A ground-state bootstrap for a spin-½ chain of period two with XZZ, YY and Z terms

Each cell n ∈ ℤ has two spins ½, with Pauli matrices (Xₙ, Yₙ, Zₙ) and (X′ₙ, Y′ₙ, Z′ₙ), and

H = Σₙ [XₙZ′ₙZₙ₊₁ − 0.25 YₙY′ₙ + 0.25 Zₙ].

Without a trial state, bound ⟨Zₙ⟩ and the energy per cell, e, in every translation-invariant ground state.

Bounds are rounded outwards (lower ones down, upper ones up). Widths and percentages come from the printed bounds.

A ground state is stationary and no local operator A can lower its energy, so ⟨[H, A]⟩ = 0 and ⟨A†[H, A]⟩ ≥ 0. For example,

[H, Xₙ] = 2i(0.25Yₙ + 0.25ZₙY′ₙ + Xₙ₋₁Z′ₙ₋₁Yₙ),
[H, Zₙ] = 2i(−0.25XₙY′ₙ − YₙZ′ₙZₙ₊₁),
[H, X′ₙ] = 2i(0.25YₙZ′ₙ + XₙY′ₙZₙ₊₁),
[H, Z′ₙ] = 2i(−0.25YₙX′ₙ).

A semidefinite program over locally translation-invariant density matrices on five spins (ordered 1, 1′, 2, …) gives only ⟨Zₙ⟩ ≥ −1. Each line adds one equation, or the real part of one inequality, rescaled and with its strings translated to the origin. It was picked for its gain and brevity, from up to 12 violated ones tried at that step. Its value at the previous optimum and the program's new bound follow.
- A = Z₁Y₂Z′₂: ⟨Z₁X′₂ + Z₁X₂Z′₂ − 4Z₁Z₂Z₃ + X₁Y′₁Y₂Z′₂⟩ = 0 (was 4.00), and now ⟨Zₙ⟩ ≥ −0.771.
- A = Y₁ − 2Z₁Y′₁ + iZ₁Z′₁: ⟨9Z₁ + 2Y₁Y′₁ + 8X′₁Z₂ − 12X₁Z′₁Z₂ − 8X₁Z′₁Y₂Y′₂⟩ ≥ 0 (was −8.93), and now ⟨Zₙ⟩ ≥ −0.733.
- A = Y₁Z′₁Z₂: ⟨4Z₁ − X′₁Z₂ − X₁Z′₁Z₂ − Y₁Z′₁X₂Y′₂ − 4X₁Z′₁X₂Z′₂Z₃ − 4Y₁Z′₁Y₂Z′₂Z₃⟩ = 0 (was −1.14), and now ⟨Zₙ⟩ ≥ −0.726.
- A = Z′₁ − iZ₁Y′₁: ⟨X₁Z′₁ − Y₁Y′₁⟩ ≤ 0 (was 0.34), and now ⟨Zₙ⟩ ≥ −0.719.

Starting afresh from ⟨Zₙ⟩ ≤ 1:
- A = Y₁ − iZ′₁ − iZ₁Z′₁: ⟨9Z₁ + X′₁ − X₁Z′₁ − Y₁Y′₁ + 4Z₁Z₂ + 12X₁Z′₁Z₂ − 4X₁Z′₁X₂Z′₂⟩ ≤ 0 (was 13.00), and now ⟨Zₙ⟩ ≤ 0.747.
- A = 2Y′₁X₂ − iY′₁Y₂: ⟨5Z₁ − 4Y₁Y′₁ + 4X₁Z′₁Z₂⟩ ≤ −4 (was −1.02), and now ⟨Zₙ⟩ ≤ 0.275.
- A = Z₁X′₁X₂Y′₂: ⟨Z₁X′₁Z₂ + 4Y₁Y′₁Y₂Y′₂ + Z₁X′₁Y₂Y′₂ − 4Z₁X′₁X′₂Z₃⟩ = 0 (was 1.10), and now ⟨Zₙ⟩ ≤ 0.258.
- A = Y₁Z′₁Z₂: ⟨4Z₁ − X′₁Z₂ − X₁Z′₁Z₂ − Y₁Z′₁X₂Y′₂ − 4X₁Z′₁X₂Z′₂Z₃ − 4Y₁Z′₁Y₂Z′₂Z₃⟩ = 0 (was 0.80), and now ⟨Zₙ⟩ ≤ 0.254.

Starting afresh from e ≤ 0.947:
- A = 2Z₁ + iX₁Y′₁ + iY₁Z′₁: ⟨9Z₁ − X′₁ + X₁Z′₁ − 3Y₁Y′₁ − 2Z₁X′₁ + 16X₁Z′₁Z₂ − 4Y₁Y′₁Z₂ − 8Z₁X′₁Z₂ − 4X₁Z′₁X′₂⟩ ≤ −2 (was 30.90), and now e ≤ 0.491.
- A = 2Y₁ + Y′₁ + 2iX₁X′₁: ⟨6Z₁ + 2X′₁ + 17X₁Z′₁Z₂ + 8Y₁Y′₁Z₂ + 4Z₁X′₁Z₂ + 8X₁Z′₁X′₂⟩ ≤ 0 (was 24.47), and now e ≤ 0.210.
- A = 2Y₁ + Y′₁ + 2iZ₁Z′₁: ⟨7Z₁ − 13X₁Z′₁Z₂ + 4Y₁Y′₁Z₂ − 4Z₁X′₁Z₂⟩ ≥ 0 (was −12.14), and now e ≤ 0.179.

The state may be averaged over complex conjugation and over the Pauli strings that commute with H, which settles many equations. With the remaining ones that fit the window (for single strings A within it), and the inequalities of all A on k adjacent spins, the bounds are as follows. Widths are those of e, relative to the estimate |e| ≈ 0.92739 from the trial state below.

spins | k | equations | ⟨Zₙ⟩ | e | width / |e| | time
3 | 1 | 0 | −1 to 0.979 | −1.275 to 0.001 | 138% | 0.08 s
4 | 1 | 2 | −0.782 to 0.740 | −1.113 to 0.001 | 120% | 0.09 s
5 | 3 | 10 | −0.688 to −0.318 | −0.938 to −0.782 | 17% | 0.3 s
6 | 3 | 41 | −0.675 to −0.326 | −0.935 to −0.785 | 16% | 1 s
7 | 4 | 104 | −0.655 to −0.604 (unconverged) | −0.935 to −0.909 (unconverged) | 2.8% | 11 s

A matrix-product state of bond dimension 16 has ⟨Zₙ⟩ = −0.6446 and proves e ≤ −0.92739. On seven spins:

conditions | ⟨Zₙ⟩
equations only | −0.655 to 0.655
equations, k = 1 | −0.655 to 0.591
equations, k = 2 | −0.654 to 0.201
equations, k = 3 | −0.654 to −0.334
equations, k = 4 | −0.655 to −0.604 (unconverged)
e ≤ −0.92739 only | −0.691 to −0.546
equations, k = 4, e ≤ −0.92739 | −0.651 to −0.607 (unconverged)

Without a trial state, the best bounds are −0.654 ≤ ⟨Zₙ⟩ ≤ −0.604 and −0.935 ≤ e ≤ −0.909. They come from the first table's row for seven spins, except for the lower bound on ⟨Zₙ⟩, from the second table's row “equations, k = 2”. The programs' certificates are not printed.